Band bottom of a body-centred tetragonal array of quantum dots with space group I4/mmm

A particle in the infinite continuum has H = −∇²/(4π²) + V. The cell is spanned by perpendicular vectors of lengths 1, 1 and 1.5, with the extra translation (1/2, 1/2, 1/2). With centres in fractional coordinates, V = −0.6 in a cube of side 0.62 (parallel to the axes) centred at (0, 0, 0); and V = 0 elsewhere. Bound its least energy E₀.

Bounds are rounded outwards (lower ones down, upper ones up), and each term in a sum's upper bound is rounded up. Percentage widths come from the printed numbers.

The cubes fill f = 2×0.62³/1.5 ≈ 0.31777 of the cell. So ⟨V⟩ ≈ −0.190662, its variance is σ² ≈ 0.07805, and −0.6 ≤ E₀ ≤ −0.1906. Wave vectors are listed in the reciprocal basis, so exp(2πi G·r) is periodic for integers G = (h, j, l) with h + j + l even, and |G|² = h² + j² + (4/9)l². The ground state is periodic, and every wave but the constant has kinetic energy t = |G|² ≥ 13/9. Temple's bound is ⟨V⟩ − σ²/(13/9 − 0.6 − ⟨V⟩) ≥ −0.2661. Capping all those t at 13/9 lowers H to 13/9 + V minus 13/9 times the projector on the constant. So E is a lower bound if 13/9 + V − E is positive, with harmonic mean at least 13/9. At E = −0.2514 that mean is 1/(0.31777/(13/9 − 0.3486) + 0.68223/(13/9 + 0.2514)) ≈ 1.44452.

The Fourier coefficients are V(G) = V f F S, where F is the product of sin x/x at x = π × side × each Cartesian component of G, and S is the mean of exp(−2πi G·r) over the centres. Let w sum |V(G)|² over a set of equivalent G, so that by Parseval the w total σ². Off the constant, H ≥ t − 0.6, so by the Schur complement any E below 38/45 with Σ w/(t − 0.6 − E) ≤ ⟨V⟩ − E is a lower bound. Try E = −0.2367, with F and w calculated from unrounded values:

G | count | t | F | S | w | w/(t − 0.3633) ≤
(1, 0, 1) | 8 | 13/9 | 0.354 | 1 | 0.03646 | 0.03373
(0, 0, 2) | 2 | 16/9 | 0.199 | 1 | 0.00289 | 0.00205
(1, 1, 0) | 4 | 2 | 0.228 | 1 | 0.007550 | 0.00462
(1, 1, 2) | 8 | 34/9 | 0.045 | 1 | 0.000601 | 0.00018
(2, 0, 0) | 4 | 4 | −0.176 | 1 | 0.004490 | 0.00124
(1, 0, 3) | 8 | 5 | −0.084 | 1 | 0.00205 | 0.00045
(2, 1, 1) | 16 | 49/9 | −0.062 | 1 | 0.00225 | 0.00045
(2, 0, 2) | 8 | 52/9 | −0.035 | 1 | 0.000357 | 0.00007

The remaining 0.0214, or 27% of σ², has t ≥ 64/9 and adds at most 0.00318. The total, 0.04597, is under ⟨V⟩ − E ≥ 0.04603, so E₀ ≥ −0.2367, which beats −0.2514.

Now keep all waves below t = Λ, and write [g] for a function's matrix in them. Schur's bound subtracts ([V²] − [V]²)/(Λ − 0.6 − E) from [V]. Capping the kinetic energy at Λ replaces [V] by [1/(Λ + V − E)]⁻¹ − Λ + E, since a positive g is at least [1/g]⁻¹. Either way, E is a lower bound if t plus that matrix has no eigenvalue below E.

waves | Λ | Ritz (upper) | Schur | capped | width/(⟨V⟩ − E₀) | time
1 | 13/9 | −0.190 | −0.262 | −0.252 | 164% | 4 ms
15 | 34/9 | −0.2254 | −0.2345 | −0.2339 | 22% | 5 ms
59 | 64/9 | −0.2273 | −0.2309 | −0.2307 | 9.0% | 11 ms
153 | 121/9 | −0.2280 | −0.2294 | −0.2294 | 3.7% | 37 ms
379 | 229/9 | −0.22839 | −0.22886 | −0.22885 | 1.2% | 0.2 s
975 | 421/9 | −0.22847 | −0.22867 | −0.22867 | 0.53% | 2.6 s

So −0.22867 ≤ E₀ ≤ −0.22847. The table's percentages take ⟨V⟩ − E₀ as 0.037808. From 153 waves on, the width falls about as Λ^−1.6. The Ritz state has kinetic energy 0.041, and 45% of its weight in the cubes, which fill 32%.

Second-order perturbation theory has Σw/t ≈ 0.02524 + 0.00163 + 0.00378 + 0.00016 + 0.00112 + 0.00041 + 0.00041 + 0.00006, plus at most 0.00301. Its energy, in [−0.2265, −0.2234], is provably too high.

At other strengths:

V scaled by | ⟨V⟩ | capped, one wave | E₀ from 379 waves
−1 | 0.1907 | 0.1449 | [0.16068, 0.16109]
0.25 | −0.0477 | −0.0512 | [−0.04987, −0.04983]
1 | −0.1907 | −0.2514 | [−0.22885, −0.22839]
4 | −0.7626 | −1.6310 | [−1.4131, −1.4078]